Ground-state bootstrap of two coupled Kerr oscillators and one linear mode with two-photon driving

Bosonic modes a, b and c have, with no cut-off on the number of quanta,
  H = a†²a² − 0.25(a†² + a²) + b†²b² − 0.25(b†² + b²) + 2c†c + 0.5(a†b† + ab) + 0.5(b†c† + bc) + 0.5(a†c† + ac).
Bound its lowest eigenvalue E₀ on both sides.

Bounds, including derived ones, are rounded outwards (lower ones down, upper ones up). Widths and growth factors come from the printed numbers.

Means are taken in a ground state, averaged over (a, b, c) → (−a, −b, −c), (a, b) → (b, a) and complex conjugation, so they are real. The equations of motion are
  [a, H] = 2a†a² − 0.5a† + 0.5b† + 0.5c†
  [b, H] = 2b†b² + 0.5a† − 0.5b† + 0.5c†
  [c, H] = 0.5a† + 0.5b† + 2c
Stationarity, ⟨[O, H]⟩ = 0, gives
  O = a²: 4⟨a†a³⟩ + 2⟨a²⟩ − ⟨a†a⟩ + ⟨b†a⟩ + ⟨c†a⟩ − 0.5 = 0
  O = ab: 2⟨a†a²b⟩ + 2⟨b†ab²⟩ + 0.5⟨a†a⟩ − ⟨b†a⟩ + 0.5⟨c†a⟩ + 0.5⟨b†b⟩ + 0.5⟨c†b⟩ + 0.5 = 0
  O = c²: ⟨c†a⟩ + ⟨c†b⟩ + 4⟨c²⟩ = 0
  O = b²: 4⟨b†b³⟩ + ⟨b†a⟩ + 2⟨b²⟩ − ⟨b†b⟩ + ⟨c†b⟩ − 0.5 = 0
  O = bc: 2⟨b†b²c⟩ + 0.5⟨b†a⟩ + 0.5⟨c†a⟩ + 0.5⟨b†b⟩ + 2⟨bc⟩ − 0.5⟨c†b⟩ + 0.5⟨c†c⟩ + 0.5 = 0
No operator lowers the ground energy, so ⟨O†[H, O]⟩ ≥ 0:
  O = a: −2⟨a†²a²⟩ + 0.5⟨a²⟩ − 0.5⟨ab⟩ − 0.5⟨ac⟩ ≥ 0
  O = a†: 2⟨a†²a²⟩ − 0.5⟨a²⟩ + 4⟨a†a⟩ + 0.5⟨ab⟩ + 0.5⟨ac⟩ ≥ 0
  O = c: −0.5⟨ac⟩ − 0.5⟨bc⟩ − 2⟨c†c⟩ ≥ 0
  O = c†: 0.5⟨ac⟩ + 0.5⟨bc⟩ + 2⟨c†c⟩ + 2 ≥ 0
  O = a†a: ⟨a²⟩ − 0.5⟨ab⟩ − 0.5⟨ac⟩ ≥ 0
  O = a†b: 2⟨a†²b†a²b⟩ − 2⟨a†b†²ab²⟩ − 0.5⟨a†a²b⟩ − 0.5⟨b†a²b⟩ + 0.5⟨a†ab²⟩ + 4⟨a†b†ab⟩ − 0.5⟨a†abc⟩ + 0.5⟨b†ab²⟩ + 0.5⟨b†abc⟩ − 2⟨b†²b²⟩ − ⟨ab⟩ + 0.5⟨b²⟩ − 0.5⟨bc⟩ ≥ 0

For a short certificate, H equals −1.38 + Σ v†Gv, where the positive pivots of G's Gaussian elimination show that it is a sum of squares:
  v = (b², ab, a², b†b, a†b, a†a, 1), G = [0.767, −0.013, 0, 0, 0.217, 0, −0.25; −0.013, 0.325, −0.0508, −0.217, −0.053, 0, 0.5; 0, −0.0508, 0.509, 0.053, 0, 0, −0.25; 0, −0.217, 0.053, 0.233, 0.013, −0.20015, −0.21715; 0.217, −0.053, 0, 0.013, 0.0753, 0.0508, −0.1758; 0, 0, 0, −0.20015, 0.0508, 0.491, −0.3085; −0.25, 0.5, −0.25, −0.21715, −0.1758, −0.3085, 1.128], pivots ≈ 0.77, 0.32, 0.50, 0.087, 0.0019, 0.015, 0.032
    v†Gv = a†²a² + b†²b² − 0.25(a†² + a²) − 0.126a†a + 0.5(a†b† + ab) − 0.125(a†b + b†a) − 0.25(b†² + b²) − 0.126b†b + 1.128
  v = (c, b†, a†), G = [2, 0.5, 0.5; 0.5, 0.126, 0.125; 0.5, 0.125, 0.126], pivots ≈ 2.0, 0.0010, 0.0010
    v†Gv = 0.126a†a + 0.125(a†b + b†a) + 0.5(a†c† + ac) + 0.126b†b + 0.5(b†c† + bc) + 2c†c + 0.252
So E₀ ≥ −1.38.

By themselves, squares O†O with O above weight 2 add nothing, since their leading terms can't cancel. They count in the rows that impose both ⟨O†O⟩ ≥ 0 and ⟨O†[H, O]⟩ ≥ 0. The weights are 1 for a and b and 2 for c. The table has the least and greatest ⟨H⟩ that the constraints allow, for all O up to a weight, from exactly checked semidefinite duals. The width between them is relative to 0.501, the best upper bound's gain over the best coherent state, whose energy is about −0.5.

constraints | free moments | lower | upper | width | seconds
squares only | 19 | −1.160 | none | — | 0.05
both, weight 2 | 28 | −1.160 | −0.337 | 1.6 | 0.1
both, weight 3 | 84 | −1.020 | −0.622 | 0.79 | 0.7
both, weight 4 | 201 | −1.001152 | −0.911 | 0.18 | 9

A trial state with 18 oscillator states a mode gives E₀ ≤ −1.001134. With constraints left out at weight 3, each bound's distance from the opposite end of the best interval, [−1.001152, −1.001134], grows by the factor in brackets:

restriction | lower | upper
O above weight 2 only annihilates | −1.160 (×8.4) | −0.339 (×1.7)
O above weight 2 has at most one creation operator | −1.102 (×5.3) | −0.374 (×1.7)
no O above weight 2 mixes modes | −1.087 (×4.6) | −0.355 (×1.7)
⟨O†[H, O]⟩ ≥ 0 only to weight 2, stationarity kept | −1.026 (×1.3) | −0.410 (×1.6)
⟨O†O⟩ only to weight 2 | −1.119 (×6.2) | −0.472 (×1.4)

With ⟨H⟩ at most the trial state's energy, the constraints bound other means, beside uncertified values.

mean of | certified at weight 3 | an optimum with squares only
a†a | [0.65, 0.79] | 0.80
c†c | [0.066, 0.092] | 0.19
a†²a² | [0.158, 0.191] | 0.15
a†² + a² | [0.47, 0.59] | 0.54
a†b + b†a | [−0.59, −0.36] | −0.49
a†b† + ab | [−1.62, −1.51] | −1.61
a†b†ab | [0.70, 0.86] | 0.91

The best coherent state, rounded to a = −0.7, b = 0.7 and c = 0, gives E₀ ≤ −0.499. On the Fock states |0, 0, 0⟩, |0, 1, 1⟩, |1, 0, 1⟩, |1, 1, 0⟩, |2, 2, 0⟩,
  H = [0, 0.5, 0.5, 0.5, 0; 0.5, 2, 0, 0, 0; 0.5, 0, 2, 0, 0; 0.5, 0, 0, 0, 1; 0, 0, 0, 1, 4],
and the vector (−0.97, 0.18, 0.18, 1, −0.21) gives E₀ ≤ −0.69. The ratio ⟨a†²a²⟩/⟨a†a⟩² is in [0.25, 0.46], so the number distribution is narrower than Poisson's. The covariance of a†a and b†b is positive, in [0.07, 0.44].